The second electron miniband of an InGaAs-based superlattice with three layers in 9.5 nm

At zero in-plane momentum, an electron's envelope u(z) has H = −(d/dz) p (d/dz) + V, with p = (38.1/m) meV nm² for a relative mass m. These model layers repeat without end:

layer | material | d (nm) | V (meV) | m
1 | In0.52Al0.48As | 2.5 | 520 | 0.075
2 | In0.53Ga0.47As | 4 | 0 | 0.043
3 | InP | 3 | 240 | 0.08

Enclose miniband 2 for all Bloch vectors, in meV.

All bounds are rounded outwards (lower ones down, upper ones up). Widths, gaps and percentages come from the printed bounds.

A free (Neumann) cut lets u jump, so it can only lower the levels. A hard (Dirichlet) one forces u = 0, and can only raise them. Neither leaves any dependence on the Bloch vector. Cutting all three interfaces leaves boxes with levels V + p(jπ/d)², from j = 0 if free and j = 1 if hard. Here p ≈ 508.0, 886.05, 476.3 and pπ²/d² ≈ 802.2, 546.6, 522.3. Rounded outwards, the free levels start 0, 240, 520 and the hard ones 547, 763, 1323.

Each level is certified by a count. A layer's solution with end values u and w gives ⟨H − E⟩ = a(u² + w²) − 2buw, where q = √(|E − V|/p), a = pq cot qd and b = pq/sin qd (hyperbolic if E < V). Adding these forms gives an exact Schur complement, a cyclic matrix in which neighbouring interfaces couple by −b (the last by +b if u is antiperiodic). So the levels below E number Σ ⌊qd/π⌋, over layers with E > V, plus that matrix's negative pivots (Wittrick–Williams).

By Floquet theory the bottom of miniband 2 is the second antiperiodic level. At E = 386.2, with p and q unrounded in the later columns:

layer | E − V | q | qd | a | b
1 | −133.8 | 0.5132 | 1.283 | 304.111 | 156.567
2 | 386.2 | 0.6602 | 2.641 | −1068.804 | 1218.414
3 | 146.2 | 0.5541 | 1.662 | −24.180 | 264.976

From the interface before layer 1, the diagonal is 279.931, −764.693, −1092.984 and the corner entry 264.976. These rounded entries have pivots 280, −852, 0.093, of the same signs as the exact ones, so the count is 0 + 1 = 1 and the bottom is above 386.2.

The top of miniband 2 is the second periodic level. At E = 463.5:

layer | E − V | q | qd | a | b
1 | −56.5 | 0.3335 | 0.834 | 248.24 | 181.44
2 | 463.5 | 0.7233 | 2.893 | −2525.15 | 2605.20
3 | 223.5 | 0.6850 | 2.055 | −171.66 | 368.66

From the interface before layer 1, the diagonal is 76.58, −2276.91, −2696.81 and the corner entry −368.66. These rounded entries have pivots 76.6, −2707, −0.92, of the same signs as the exact ones, so the count is 0 + 2 = 2 and the top is below 463.5.

Bisecting on the same count gives the levels for each choice of cut:

cut at | bottom ≥ | top ≤ | excess over the last row's width | time
every interface | 240 | 763 | 577% | –
middle of layer 1 only | 383.9 | 464.4 | 4.2% | 48 ms on average
middle of layer 2 only | 159 | 575 | 438% | –
middle of layer 3 only | 372 | 583 | 173% | –
no cut | 386.20 | 463.46 | – | 32 ms

The free cut in layer 1 loses about 2.3 at the bottom. Adding γu² just after it and subtracting γu² just before it changes nothing in the uncut crystal, but makes the bound 385.62 at γ = −31, 386.20 at γ = −62 and 384.15 at γ = −120 meV nm. These γ are chosen from the uncut crystal's edge state, as about half, once and twice its p(du/dz)/u ≈ −62.4 there.

With no cut, the bottom is also at most 386.21 and the top at least 463.45, so the width lies in [77.24, 77.26]. Miniband 1 ends in [133.55, 133.56], so the gap below lies in [252.64, 252.66]. Miniband 3 starts in [583.92, 583.93], so the gap above lies in [120.46, 120.48].